Anisotropic chiral Rabi model: lowest level of a sector

A doublet (σz = ±1, σ₊ = σ₋† = |↑⟩⟨↓|) couples to untruncated oscillators a and b. In units of a's quantum,
H = a†a + b†b + 1.5σz + 1.5(aσ₊ + a†σ₋) + 0.4(b†σ₊ + bσ₋).
Enclose the lowest energy E among the states that H connects to |0,0,↓⟩ (no quanta in a, none in b).

Bounds are rounded outwards (lower ones down, upper ones up). Gaps, misses and percentage errors come from the printed numbers.

aσ₊ annihilates |0,0,↓⟩, and b†σ₊ and a†σ₋ alternately generate |0,0,↓⟩, |0,1,↑⟩, |1,1,↓⟩, |1,2,↑⟩, |2,2,↓⟩, …. In this chain d(n) = ⟨n|H|n⟩ and β(n) = ⟨n−1|H|n⟩², counting sites from 0.
|j,j,↓⟩: d(2j) = j + j − 1.5 = 2j − 1.5, β(2j) = 2.25j.
|j,j+1,↑⟩: d(2j+1) = j + (j+1) + 1.5 = 2j + 2.5, β(2j+1) = 0.16(j+1).
Thus d = −1.5, 2.5, 0.5, 4.5, 2.5, 6.5, 4.5, 8.5, … and β = 0, 0.16, 2.25, 0.32, 4.5, 0.48, 6.75, 0.64, ….

For any weight q > 0, a link can lower the energy by at most qψ(n)² + (β/q)ψ(n−1)², by a completed square. So H ≥ diag R, with R(n) = d(n) − q(n) − β(n+1)/q(n+1) and q(0) = 0. The weights q(2j) = 2j and q(2j+1) = 2(j+1) give
R(2j) = 2j − 1.5 − 2j − 0.08 = −1.58,
R(2j+1) = 2j + 2.5 − 2(j+1) − 1.125 = −0.625.
So R = −1.58, −0.625, −1.58, −0.625, −1.58, … and E ≥ R(0) = −1.58.

Now keep sites 0 to 3 exact. For the tail, q(2j) = 1.25j and q(2j+1) = 1.25(j+1) give
R(2j) = 2j − 1.5 − 1.25j − 0.128 = 0.75j − 1.628,
R(2j+1) = 2j + 2.5 − 1.25(j+1) − 1.8 = 0.75j − 0.55.
Beyond site 3, R(n) ≥ R(4) = −0.128 ≥ x = −1.555, so there the pivots of H − x, eliminated inwards by p(n) = d(n) − x − β(n+1)/p(n+1), are at least q(n). From q(4) = 2.5, rounding down:
p(3): 6.055 − 4.5/2.5 → 4.255
p(2): 2.055 − 0.32/4.255 → 1.9797
p(1): 4.055 − 2.25/1.9797 → 2.9184
p(0): 0.055 − 0.16/2.9184 → 0.0001
All are positive, so E ≥ −1.555. The state ψ = (100, −14, 10, −1) has Σψ² = 10297 and Σdψ² = −15000 + 490 + 50 + 4.5 = −14455.5, and the links subtract 2(1400√0.16 + 140√2.25 + 10√0.32) ≥ 1551.3, so ⟨H⟩ ≤ (−14455.5 − 1551.3)/10297 ≤ −1.5545.

The coupling lowers the level by S = d(0) − E ≈ 0.0547. Each row is a separate certificate, whose pivots keep more digits than the worked ones.
last site kept | lower (pivots) | upper (chain cut there) | gap/S | time
1 | −1.571 | −1.539 | 0.59 | 3 ms
2 | −1.5555 | −1.5540 | 0.027 | 2 ms
3 | −1.55483 | −1.55459 | 0.0044 | 3 ms
4 | −1.5547233 | −1.5547182 | 9.3e-5 | 4 ms
5 | −1.55472120 | −1.55472053 | 1.2e-5 | 4 ms
6 | −1.5547209136 | −1.5547209042 | 1.7e-7 | 4 ms

The bound −1.58 misses by 46% of S, of which 69% is ⟨R⟩ − R(0) and 31% the dropped squares. Uncertified, ⟨a†a⟩ ≈ 0.0105, ⟨b†b⟩ ≈ 0.0289 and ⟨σz⟩ ≈ −0.963.

Second-order perturbation theory about site 0 gives −1.5 − 0.16/4 ≈ −1.54000, which is too high by 27% of S. Fourth order adds (0.16/4²)(0.16/4 − 2.25/2) ≈ −0.01085, and the sum, −1.55085, is too high by 7.1% of S.

With the couplings scaled by λ, new round weights, and the miss and S taken from each row's upper bound:
λ | bound from the least R | E | its miss/S
0.25 | −1.50500 | [−1.50255, −1.50254] | 97%
0.5 | −1.52000 | [−1.51073, −1.51072] | 87%
1.5 | −1.875 | [−1.712, −1.711] | 78%
2 | −2.625 | [−2.271, −2.270] | 46%
3 | −11.15 | [−4.44, −4.43] | 229%